Weighted clusters for the spin-1/2 XXZ model on a bond-depleted face-centred cubic lattice, J = (1, 0.3), Δ = 2

Spins 1/2 sit on an infinite face-centred cubic lattice with 1/3 of its bonds removed. Its 3D cell has three sites (A1 to A3), and A2(0,−1,0) is A2 shifted by (0,−1,0) cells. Each cell's twelve bonds form two symmetry classes:
class 1, J₁ = 1: A1–A2, A1–A2(0,−1,0), A1–A3(−1,0,1), A1–A3(0,−1,1), A2–A3, A2–A3(−1,0,0) (making a connected net)
class 2, J₂ = 0.3: A1–A1(0,1,0), A1–A1(1,−1,0), A2–A2(1,0,0), A2–A2(0,1,0), A3–A3(1,0,0), A3–A3(1,−1,0) (making sheets)
H = Σ J (SˣᵢSˣⱼ + SʸᵢSʸⱼ + Δ SᶻᵢSᶻⱼ) counts each bond once, with Δ = 2 and ħ = 1. Bound the ground-state energy per site, e.

Bounds are rounded outwards (lower ones down, upper ones up). Gaps and percentages come from the printed numbers.

Let t₁, t₂ be the means of ⟨SˣSˣ + SʸSʸ⟩ over each class and z₁, z₂ those of ⟨SᶻSᶻ⟩ over each class. Then e = 2t₁ + 0.6 t₂ + 4z₁ + 1.2 z₂. One bond splits by its total Sᶻ, with levels −1, 0, 0.5 in class 1; −0.3, 0, 0.15 in class 2. Term by term, e ≥ −2 × 1 − 2 × 0.3 = −2.6000.

Any state bounds e from above. These repeat a unit along the given cell vectors, perhaps with commuting or disjoint gates on top, so that interval arithmetic can evaluate them on the infinite lattice.
optimized unit | repeated by | e ≤
six unentangled spins | (1,0,0) (0,1,0) (0,0,2) | −0.7 + 10⁻⁶
six spins with 24 commuting gates exp(−iθSᶻSᶻ), one a bond, in local axes | (1,0,0) (0,1,0) (0,0,2) | −0.8136
one 6-site cluster | (1,0,0) (0,1,0) (0,0,2) | −0.7564
one 6-site cluster joined by one 4-site and one 2-site gate | (1,0,0) (0,1,0) (0,0,2) | −0.7942

For Anderson's cluster bound, spread one cell's total couplings, 6 for t₁, 1.8 for t₂, 12 for z₁ and 3.6 for z₂, over the matching terms in a cluster, to make an operator W. Averaged over its symmetry copies, ⟨W⟩ = 3e in the ground state, so e ≥ λ/3 for its lowest eigenvalue λ. The weights can be tuned, and other terms added with weights that cancel over equivalent places, since neither changes that average. These are six of 50 clusters tried with tuned weights, each the best trade-off of bound and simplicity in its size range, except V, picked as a weaker contrast:
I, A1 with four of its eight neighbours: A1, A2(0,−1,0), A3(−1,0,1), A2, A3(0,−1,1)
II, A1 with six of its eight neighbours: A1, A1(0,1,0), A1(1,−1,0), A2, A3(0,−1,1), A2(0,−1,0), A3(−1,0,1)
III, A1 with its eight neighbours: A1, A1(0,−1,0), A1(−1,1,0), A2(0,−1,0), A3(−1,0,1), A2, A3(0,−1,1), A1(0,1,0), A1(1,−1,0)
IV, A1 with its eight neighbours and three further sites: A1, A1(0,1,0), A1(1,−1,0), A1(1,0,0), A2, A3(0,−1,1), A2(0,−1,0), A3(−1,0,1), A1(0,−1,0), A1(−1,1,0), A2(−1,0,0), A3(−1,−1,1)
V, a square with eight of its 18 neighbours: A1, A2, A2(−1,0,0), A1(−1,1,0), A1(−1,0,0), A2(0,−1,0), A1(0,−1,0), A2(−1,−1,0), A1(0,1,0), A2(−1,1,0), A2(0,1,0), A1(−1,2,0)
VI, a class-2 square with ten of its 20 neighbours: A1, A1(0,1,0), A1(1,0,0), A1(1,−1,0), A2, A3(0,−1,1), A2(0,−1,0), A3(−1,0,1), A3(0,0,1), A2(1,−1,0), A2(1,0,0), A3(1,−1,1), A2(0,1,0), A3(1,−2,1)

The table has certified lower bounds on e, with the number of free weights in brackets. The gap is from a row's best bound to the best trial state's energy, relative to that energy's magnitude, 0.8136.
cluster | sites | bonds by class | equal weights | tuned weights | added pair terms | added four-site terms | gap | seconds
I | 5 | 4+2 | −0.8695 | −0.8695 (2) | none free | none free | 6.9% | <0.1
II | 7 | 6+4 | −1.1392 | −0.8646 (6) | none free | none free | 6.3% | 0.2
III | 9 | 8+6 | −1.1331 | −0.8591 (10) | −0.8591 (14) | not run | 5.6% | 0.4
IV | 12 | 10+10 | −1.1893 | −0.8591 (16) | −0.8553 (40) | not run | 5.1% | 14
V | 12 | 10+14 | −1.2922 | −1.0505 (20) | −1.0453 (42) | not run | 28% | 5
VI | 14 | 14+14 | −1.0008 | −0.8557 (24) | −0.8483 (58) | not run | 4.3% | 29
On VI, tuned weights close 78% of the gap from −1.0008 and added pair terms 4.0%. The 9 sites of III beat the 12 of V by 0.1862.

Number the sites of III from 1 to 9. Each row's terms share its weight evenly.
for | terms | equal weight | mean in a ground state of that W | tuned weight
t₁ | 1–4, 1–5 | 1.5 | −0.144 | 2.73
t₁ | 1–6, 1–7 | 1.5 | −0.144 | 2.73
t₁ | 2–4, 3–5 | 1.5 | −0.431 | 0.27
t₁ | 6–8, 7–9 | 1.5 | −0.431 | 0.27
t₂ | 1–2, 1–3 | 0.6 | 0.085 | 0.47
t₂ | 1–8, 1–9 | 0.6 | 0.085 | 0.48
t₂ | 4–6, 5–7 | 0.6 | 0.002 | 0.85
z₁ | 1–4, 1–5 | 3 | −0.101 | 6.12
z₁ | 1–6, 1–7 | 3 | −0.101 | 6.12
z₁ | 2–4, 3–5 | 3 | −0.230 | −0.12
z₁ | 6–8, 7–9 | 3 | −0.230 | −0.12
z₂ | 1–2, 1–3 | 1.2 | 0.082 | −0.12
z₂ | 1–8, 1–9 | 1.2 | 0.082 | −0.11
z₂ | 4–6, 5–7 | 1.2 | 0.011 | 3.83
Equal weights let t₁ be −0.431 on 6–8 but −0.144 on the equivalent 1–4. Tuning gives these two terms the weights 0.14 and 1.4, and both means become −0.155 in a mixture of the tuned W's lowest states. For total Sᶻ = 1/2, 3/2, 5/2, 7/2, 9/2, W's lowest levels are −2.5779, −2.5783, −2.5685, −2.5547, 3.9000. With these rounded weights, interval Cholesky factorization proves W ≥ −2.5784, so e ≥ −0.8595. The table's −0.8591 comes from a separate certificate, with the weights tuned to seven decimals.

The best lower bound is the table's entry for VI with added pair terms, whose certificate isn't printed. So −0.8483 ≤ e ≤ −0.8136, which is 0.1136 to 0.1483 below the unentangled state's −0.7.
uncertified mean | optimum of cluster VI | best trial state | difference × coefficient in e
t₁ | −0.1582 | −0.1020 | 0.1124
t₂ | 0.0126 | 0.0104 | −0.0013
z₁ | −0.1731 | −0.2155 | −0.1696
z₂ | 0.1273 | 0.2051 | 0.0934
The last column adds up to 0.0349, which differs from cluster VI's gap of 0.0347 owing to rounding.

Retuning cluster IV, without added terms, at other values of Δ gives these bounds, beside its uncertified means:
Δ | e ≥ | t₁ | t₂ | z₁ | z₂
0.5 | −0.5225 | −0.26 | 0.12 | −0.08 | −0.003
1 | −0.6167 | −0.22 | 0.05 | −0.11 | 0.02
1.5 | −0.7289 | −0.18 | 0.01 | −0.15 | 0.11
2.5 | −1.0026 | −0.13 | −0.004 | −0.20 | 0.18
3 | −1.1553 | −0.11 | −0.01 | −0.22 | 0.20
4 | −1.4772 | −0.08 | −0.004 | −0.23 | 0.22
Used as a trial state at another Δ, the original ground state has energy e + (2z₁ + 0.6 z₂)(Δ − 2), which can't be below that row's bound. Since e ≤ −0.8136, Δ = 4 gives 2z₁ + 0.6 z₂ ≥ (−1.4772 + 0.8136)/2 ≥ −0.332 and Δ = 1 gives 2z₁ + 0.6 z₂ ≤ (−0.6167 + 0.8136)/(−1) ≤ −0.196.